Squares of differential operators for a position-dependent mass

(a) On the line, with p = −i d/dx, let H = (1/2)px²p + p² + 4x⁴ + x. Enclose E₀, the infimum of ⟨H⟩.
(b) As in (a), with H = (1/2)px²p + p² + 6x⁴ + x.

Bounds are rounded outwards (lower ones down, upper ones up). Gaps and percentages come from the rounded numbers as printed.

(a) H is real, so take ψ real. Products are reduced by parts: ∫fψψ′ = −½∫f′ψ².

The squares
  4‖x²ψ − (1/10)ψ′ − (7/20)ψ‖² = ⟨(1/25)p² + 4x⁴ − (14/5)x² + (4/5)x + 49/100⟩
  (1/2)‖xψ′‖² = ⟨(1/2)px²p⟩
  (24/25)‖ψ′ + (5/3)xψ + (1/16)ψ‖² = ⟨(24/25)p² + (8/3)x² + (1/5)x − 1277/800⟩
  (2/15)‖xψ‖² = ⟨(2/15)x²⟩
add up to ⟨H − 177/160⟩, so E₀ ≥ 177/160 > 1.106.

Mixing xψ′ into the squares does better:
  4‖x²ψ + (11/32)xψ′ − (1/32)ψ′ − (1/16)ψ‖² = ⟨(121/256)px²p − (11/128)pxp + (1/256)p² + 4x⁴ − (37/8)x² + (1/4)x + 13/128⟩
  (7/256)‖xψ′ + (11/7)ψ′ + (32/7)xψ + (2/5)ψ‖² = ⟨(7/256)px²p + (11/128)pxp + (121/1792)p² + (4/7)x² − (3/20)x − 4547/22400⟩
  (13/14)‖ψ′ + (27/13)xψ + (63/260)ψ‖² = ⟨(13/14)p² + (729/182)x² + (243/260)x − 136431/72800⟩
  (5/104)‖xψ − (9/25)ψ‖² = ⟨(5/104)x² − (9/260)x + 81/13000⟩
These add up to ⟨H − 7877/4000⟩, so E₀ ≥ 7877/4000 > 1.969.

The state e^(−5(x + 1/8)²/4) has ⟨px²p⟩ = 197/256, ⟨p²⟩ = 5/4, ⟨x⁴⟩ = 14233/102400 and ⟨x⟩ = −1/8, so E₀ ≤ 197/512 + 5/4 + 14233/25600 − 1/8 = 52883/25600 < 2.066.

So 1.969 ≤ E₀ ≤ 2.066, a gap of 4.6% of the height above the least value of H's Weyl symbol (2.09). Numerically (uncertified) E₀ ≈ 2.0440. On the same scale the lower bounds 1.106 and 1.969 miss it by 45% and 3.6%, and the upper by 1.1%.

(b) The squares
  6‖x²ψ − (1/18)ψ′ − (1/4)ψ‖² = ⟨(1/54)p² + 6x⁴ − 3x² + (2/3)x + 3/8⟩
  (1/2)‖xψ′‖² = ⟨(1/2)px²p⟩
  (53/54)‖ψ′ + (90/53)xψ + (9/106)ψ‖² = ⟨(53/54)p² + (150/53)x² + (15/53)x − 2111/1272⟩
  (9/53)‖xψ + (4/27)ψ‖² = ⟨(9/53)x² + (8/159)x + 16/4293⟩
add up to ⟨H − 415/324⟩, so E₀ ≥ 415/324 > 1.280.

Mixing xψ′ into the squares does better:
  6‖x²ψ + (17/60)xψ′ − (1/60)ψ′ − (1/15)ψ‖² = ⟨(289/600)px²p − (17/300)pxp + (1/600)p² + 6x⁴ − (59/10)x² + (1/5)x + 7/50⟩
  (11/600)‖xψ′ + (17/11)ψ′ + (60/11)xψ + (8/11)ψ‖² = ⟨(11/600)px²p + (17/300)pxp + (289/6600)p² + (6/11)x² − (3/55)x − 87/550⟩
  (21/22)‖ψ′ + (247/105)xψ + (19/105)ψ‖² = ⟨(21/22)p² + (61009/11550)x² + (4693/5775)x − 12787/5775⟩
  (38/525)‖xψ + (11/38)ψ‖² = ⟨(38/525)x² + (22/525)x + 121/19950⟩
These add up to ⟨H − 423/190⟩, so E₀ ≥ 423/190 > 2.226.

The state e^(−5(x + 1/20)²/4) has ⟨px²p⟩ = 241/320, ⟨p²⟩ = 5/4, ⟨x⁴⟩ = 19681/160000 and ⟨x⟩ = −1/20, so E₀ ≤ 241/640 + 5/4 + 59043/80000 − 1/20 = 11573/5000 < 2.315.

So 2.226 ≤ E₀ ≤ 2.315, a gap of 3.9% of the height above the least value of H's Weyl symbol (2.31). Numerically (uncertified) E₀ ≈ 2.2998. On the same scale the lower bounds 1.280 and 2.226 miss it by 44% and 3.2%, and the upper by 0.66%.